17 free fermions in an undecomino

· A B ·
C D E F
G H I ·
J · K ·

A to K are unit squares. Spinless fermions fill the lowest 17 levels λₙ of the continuum −∇² in their union, which has hard walls. Bound each level and the total energy. Which level is sin πx sin πy?

Bounds are rounded outwards (lower ones down, upper ones up). Gaps and percentages come from the printed bounds.

With area 11, the Li–Yau bound on the sum is 2π×17²/11 ≥ 165.0. Cutting the region into rectangles, and freeing each side that isn't entirely wall, lowers every level. A rectangle's levels are π² times the sum of (half-waves/length)² along x and y:

piece | size | hard on | levels/π²
AB | 2×1 | left, right, top | (1/2)² + (1/2)² = 1/2; 1 + (1/2)² = 5/4; too high: (1/2)² + (3/2)² = 5/2
CDEGHI | 3×2 | left | (1/6)² + 0 = 1/36; (1/2)² + 0 = 1/4; (1/6)² + (1/2)² = 5/18; (1/2)² + (1/2)² = 1/2; (5/6)² + 0 = 25/36; (5/6)² + (1/2)² = 17/18; (1/6)² + 1 = 37/36; (1/2)² + 1 = 5/4; (7/6)² + 0 = 49/36; (7/6)² + (1/2)² = 29/18; (5/6)² + 1 = 61/36; (3/2)² + 0 = 9/4; too high: (1/6)² + (3/2)² = 41/18
F | 1×1 | right, bottom, top | (1/2)² + 1 = 5/4; too high: (3/2)² + 1 = 13/4
J, K | 1×1 | left, right, bottom | 1 + (1/2)² = 5/4; too high: 1 + (3/2)² = 13/4

Hard partitions raise every level:

piece | size | levels/π²
ABDEHI | 2×3 | (1/2)² + (1/3)² = 13/36; (1/2)² + (2/3)² = 25/36; 1 + (1/3)² = 10/9; (1/2)² + 1 = 5/4; 1 + (2/3)² = 13/9; 1 + 1 = 2; (1/2)² + (4/3)² = 73/36; (3/2)² + (1/3)² = 85/36; (3/2)² + (2/3)² = 97/36; 1 + (4/3)² = 25/9; (1/2)² + (5/3)² = 109/36; too high: (3/2)² + 1 = 13/4
CGJ | 1×3 | 1 + (1/3)² = 10/9; 1 + (2/3)² = 13/9; 1 + 1 = 2; 1 + (4/3)² = 25/9; too high: 1 + (5/3)² = 34/9
F, K | 1×1 | 1 + 1 = 2; too high: 1 + 2² = 5

Crouzeix–Raviart levels μₙ on triangles of diameter at most h give 1/λₙ ≤ 1/μₙ + (0.1893h)² (Liu). This proves λ₂₀ ≥ 30.9, which lets the Lehmann–Goerisch method turn 19 piecewise polynomial Ritz functions into lower bounds. Level by level, there are four lower bounds and two upper ones:

n | ≥ cut | ≥ enclosing 4×4 box | ≥ Liu | ≥ Lehmann | ≤ Ritz | ≤ partitioned
1 | 0.27 | 1.23 | 2.49 | 2.5222 | 2.5223 | 3.57
2 | 2.46 | 3.08 | 5.14 | 5.1950 | 5.1951 | 6.86
3 | 2.74 | 3.08 | 6.51 | 6.5985 | 6.5987 | 10.97
4 | 4.93 | 4.93 | 8.99 | 9.1449 | 9.1450 | 10.97
5 | 4.93 | 6.16 | 10.11 | 10.2580 | 10.2582 | 12.34
6 | 6.85 | 6.16 | 11.35 | 11.5197 | 11.5198 | 14.26
7 | 9.32 | 8.01 | 12.59 | 12.7686 | 12.7688 | 14.26
8 | 10.14 | 8.01 | 14.34 | 14.5644 | 14.5645 | 19.74
9 | 12.33 | 10.48 | 14.76 | 14.9961 | 14.9962 | 19.74
10 | 12.33 | 10.48 | 16.10 | 16.3607 | 16.3608 | 19.74
11 | 12.33 | 11.10 | 19.05 | 19.3986 | 19.3990 | 19.74
12 | 12.33 | 12.33 | 19.19 | 19.5382 | 19.5386 | 20.02
13 | 12.33 | 12.33 | 19.35 | 19.7392 | 19.7393 | 23.31
14 | 13.43 | 15.42 | 22.07 | 22.5870 | 22.5878 | 26.60
15 | 15.90 | 15.42 | 23.28 | 23.8744 | 23.8756 | 27.42
16 | 16.72 | 16.03 | 25.24 | 25.8897 | 25.8927 | 27.42
17 | 22.20 | 16.03 | 26.72 | 27.3550 | 27.3640 | 29.89

Below, bracketing sums the cut and partitioned columns, and the finer Liu row and the last row sum theirs. The other rows are separate runs. Rows with a polynomial degree use Lehmann–Goerisch and Ritz, on meshes that are plain or graded towards the re-entrant corners. Liu's totals are compared with the last upper bound.

method | size | total ≥ | total ≤ | gap/upper | time
bracketing | 5 and 4 pieces | 171 | 307 | 44% | –
Liu, h = 0.50 | 246 edges | 202.8 | – | 23% | 40 ms
Liu, h = 0.13 | 4152 edges | 257.2 | – | 2.0% | 0.5 s
degree 2 | 71 functions | no bound, as Ritz value 19 is 36.00 | 295.1 | – | 6 ms
degree 3 | 172 functions | 249 | 265 | 6.0% | 20 ms
degree 3, graded | 682 functions | 257.4 | 263.3 | 2.2% | 60 ms
degree 5, graded | 3406 functions | 262.310 | 262.327 | 0.0065% | 0.3 s

The function sin πx sin πy vanishes on every grid line, so 2π² = 19.739… is an exact level. Only the enclosure of λ₁₃ contains it, so it is that level, and simple. It has 11 nodal domains, where Courant's theorem allows 13.